The minimal polynomial of the XY model on a triangle

Each site has a spin ½ with Pauli matrices X, Y, Z, and a string is a product of these. Without writing a matrix, find the lowest eigenvalue E₀ of
  (a) H = −X₁X₂ − X₁X₃ − X₂X₃ − 2Y₁Y₂ − 2Y₁Y₃ − 2Y₂Y₃
  (b) H = 4X₁X₂ + 4X₁X₃ + 4X₂X₃ + 3Y₁Y₂ + 3Y₁Y₃ + 3Y₂Y₃
  (c) H = −X₁X₂ − X₁X₃ − X₂X₃ − 2Y₁Y₂ − 2Y₁Y₃ − Y₂Y₃

(a) In H², only commuting pairs leave cross terms:
  2(−X₁X₂)(−X₁X₃) = 2X₂X₃
  2(−X₁X₂)(−X₂X₃) = 2X₁X₃
  2(−X₁X₂)(−2Y₁Y₂) = −4Z₁Z₂
  2(−X₁X₃)(−X₂X₃) = 2X₁X₂
  2(−X₁X₃)(−2Y₁Y₃) = −4Z₁Z₃
  2(−X₂X₃)(−2Y₂Y₃) = −4Z₂Z₃
  2(−2Y₁Y₂)(−2Y₁Y₃) = 8Y₂Y₃
  2(−2Y₁Y₂)(−2Y₂Y₃) = 8Y₁Y₃
  2(−2Y₁Y₃)(−2Y₂Y₃) = 8Y₁Y₂
Multiplying on,
  H² = 15 + 2X₂X₃ + 2X₁X₃ − 4Z₁Z₂ + 2X₁X₂ − 4Z₁Z₃ − 4Z₂Z₃ + 8Y₂Y₃ + 8Y₁Y₃ + 8Y₁Y₂
  H³ = −54 − 27X₁X₂ − 27X₁X₃ − 27X₂X₃ − 66Y₁Y₂ − 66Y₁Y₃ − 66Y₂Y₃ + 12Z₂Z₃ + 12Z₁Z₃ + 12Z₁Z₂

Try H³ = a + bH + cH². Three of the coefficients require
  Z₁Z₂: −4c = 12
  constant: a + 15c = −54
  X₁X₂: −b + 2c = −27
The only solution is a = −9, b = 21, c = −3, and it fits every string. No lower degree works, so the eigenvalues are exactly the roots of x³ + 3x² − 21x + 9 = (x − 3)(x² + 6x − 3). The lowest root is −3 − 2√3 ≈ −6.4641.

Dividing out that root leaves q(x) = x² − 2√3 x − 9 + 6√3, with q(E₀) = 24 + 24√3, and the projector on the lowest level is
  q(H)/q(E₀) = (1/4)[1 + (1/3)X₁X₂ + (1/3)X₁X₃ + (1/3)X₂X₃ + (1/3 + √3/3)Y₁Y₂ + (1/3 + √3/3)Y₁Y₃ + (1/3 + √3/3)Y₂Y₃ + (1/3 − √3/3)Z₁Z₂ + (1/3 − √3/3)Z₁Z₃ + (1/3 − √3/3)Z₂Z₃].
Its trace is 8·(1/4) = 2, the number of ground states, and each coefficient in the bracket is that string's mean over them. As a check, ⟨H⟩ = −1/3 − 1/3 − 1/3 − 2·(1/3 + √3/3) − 2·(1/3 + √3/3) − 2·(1/3 + √3/3) = −3 − 2√3.

(b) The cross terms are
  2(4X₁X₂)(4X₁X₃) = 32X₂X₃
  2(4X₁X₂)(4X₂X₃) = 32X₁X₃
  2(4X₁X₂)(3Y₁Y₂) = −24Z₁Z₂
  2(4X₁X₃)(4X₂X₃) = 32X₁X₂
  2(4X₁X₃)(3Y₁Y₃) = −24Z₁Z₃
  2(4X₂X₃)(3Y₂Y₃) = −24Z₂Z₃
  2(3Y₁Y₂)(3Y₁Y₃) = 18Y₂Y₃
  2(3Y₁Y₂)(3Y₂Y₃) = 18Y₁Y₃
  2(3Y₁Y₃)(3Y₂Y₃) = 18Y₁Y₂
Multiplying on,
  H² = 75 + 32X₂X₃ + 32X₁X₃ − 24Z₁Z₂ + 32X₁X₂ − 24Z₁Z₃ − 24Z₂Z₃ + 18Y₂Y₃ + 18Y₁Y₃ + 18Y₁Y₂
  H³ = 546 + 628X₁X₂ + 628X₁X₃ + 628X₂X₃ + 429Y₁Y₂ + 429Y₁Y₃ + 429Y₂Y₃ − 168Z₂Z₃ − 168Z₁Z₃ − 168Z₁Z₂

Try H³ = a + bH + cH². Three of the coefficients require
  Z₁Z₂: −24c = −168
  constant: a + 75c = 546
  X₁X₂: 4b + 32c = 628
The only solution is a = 21, b = 101, c = 7, which fits every string and gives x³ − 7x² − 101x − 21 = (x + 7)(x² − 14x − 3). The factor x² − 14x − 3 first vanishes at 7 − 2√13 ≈ −0.21. The lowest root is −7.

Now q(x) = x² − 14x − 3, with q(E₀) = 144, and
  q(H)/q(E₀) = (1/2)[1 − (1/3)X₁X₂ − (1/3)X₁X₃ − (1/3)X₂X₃ − (1/3)Y₁Y₂ − (1/3)Y₁Y₃ − (1/3)Y₂Y₃ − (1/3)Z₁Z₂ − (1/3)Z₁Z₃ − (1/3)Z₂Z₃].
Its trace is 8·(1/2) = 4. As a check, ⟨H⟩ = 4·(−1/3) + 4·(−1/3) + 4·(−1/3) + 3·(−1/3) + 3·(−1/3) + 3·(−1/3) = −7.

(c) The cross terms are
  2(−X₁X₂)(−X₁X₃) = 2X₂X₃
  2(−X₁X₂)(−X₂X₃) = 2X₁X₃
  2(−X₁X₂)(−2Y₁Y₂) = −4Z₁Z₂
  2(−X₁X₃)(−X₂X₃) = 2X₁X₂
  2(−X₁X₃)(−2Y₁Y₃) = −4Z₁Z₃
  2(−X₂X₃)(−Y₂Y₃) = −2Z₂Z₃
  2(−2Y₁Y₂)(−2Y₁Y₃) = 8Y₂Y₃
  2(−2Y₁Y₂)(−Y₂Y₃) = 4Y₁Y₃
  2(−2Y₁Y₃)(−Y₂Y₃) = 4Y₁Y₂
Multiplying on,
  H² = 12 + 2X₂X₃ + 2X₁X₃ − 4Z₁Z₂ + 2X₁X₂ − 4Z₁Z₃ − 2Z₂Z₃ + 8Y₂Y₃ + 4Y₁Y₃ + 4Y₁Y₂
  H³ = −30 − 24X₁X₂ − 24X₁X₃ − 18X₂X₃ − 48Y₁Y₂ − 48Y₁Y₃ − 30Y₂Y₃ + 10Z₂Z₃ + 8Z₁Z₃ + 8Z₁Z₂
  H⁴ = 288 + 88X₂X₃ + 88X₁X₃ − 96Z₁Z₂ + 88X₁X₂ − 96Z₁Z₃ − 48Z₂Z₃ + 232Y₂Y₃ + 176Y₁Y₃ + 176Y₁Y₂

Try H⁴ = a + bH + cH² + dH³. Four of the coefficients require
  Z₁Z₂: −4c + 8d = −96
  Z₂Z₃: −2c + 10d = −48
  constant: a + 12c − 30d = 288
  X₁X₂: −b + 2c − 24d = 88
The only solution is a = 0, b = −40, c = 24, d = 0, which fits every string and gives x⁴ − 24x² + 40x = x(x − 2)(x² + 2x − 20). The lowest root is −1 − √21 ≈ −5.5826.

Now q(x) = x³ + (−1 − √21)x² + (−2 + 2√21)x, with q(E₀) = −168 − 48√21, and
  q(H)/q(E₀) = (1/4)[1 + (2√21/21)X₁X₂ + (2√21/21)X₁X₃ + (1/5 + 4√21/105)X₂X₃ + (4√21/21)Y₁Y₂ + (4√21/21)Y₁Y₃ + (4/5 + √21/105)Y₂Y₃ + (−2/5 + 2√21/105)Z₁Z₂ + (−2/5 + 2√21/105)Z₁Z₃ − (√21/21)Z₂Z₃].
Its trace is 8·(1/4) = 2. As a check, ⟨H⟩ = −2√21/21 − 2√21/21 − 1/5 − 4√21/105 − 2·(4√21/21) − 2·(4√21/21) − 4/5 − √21/105 = −1 − √21.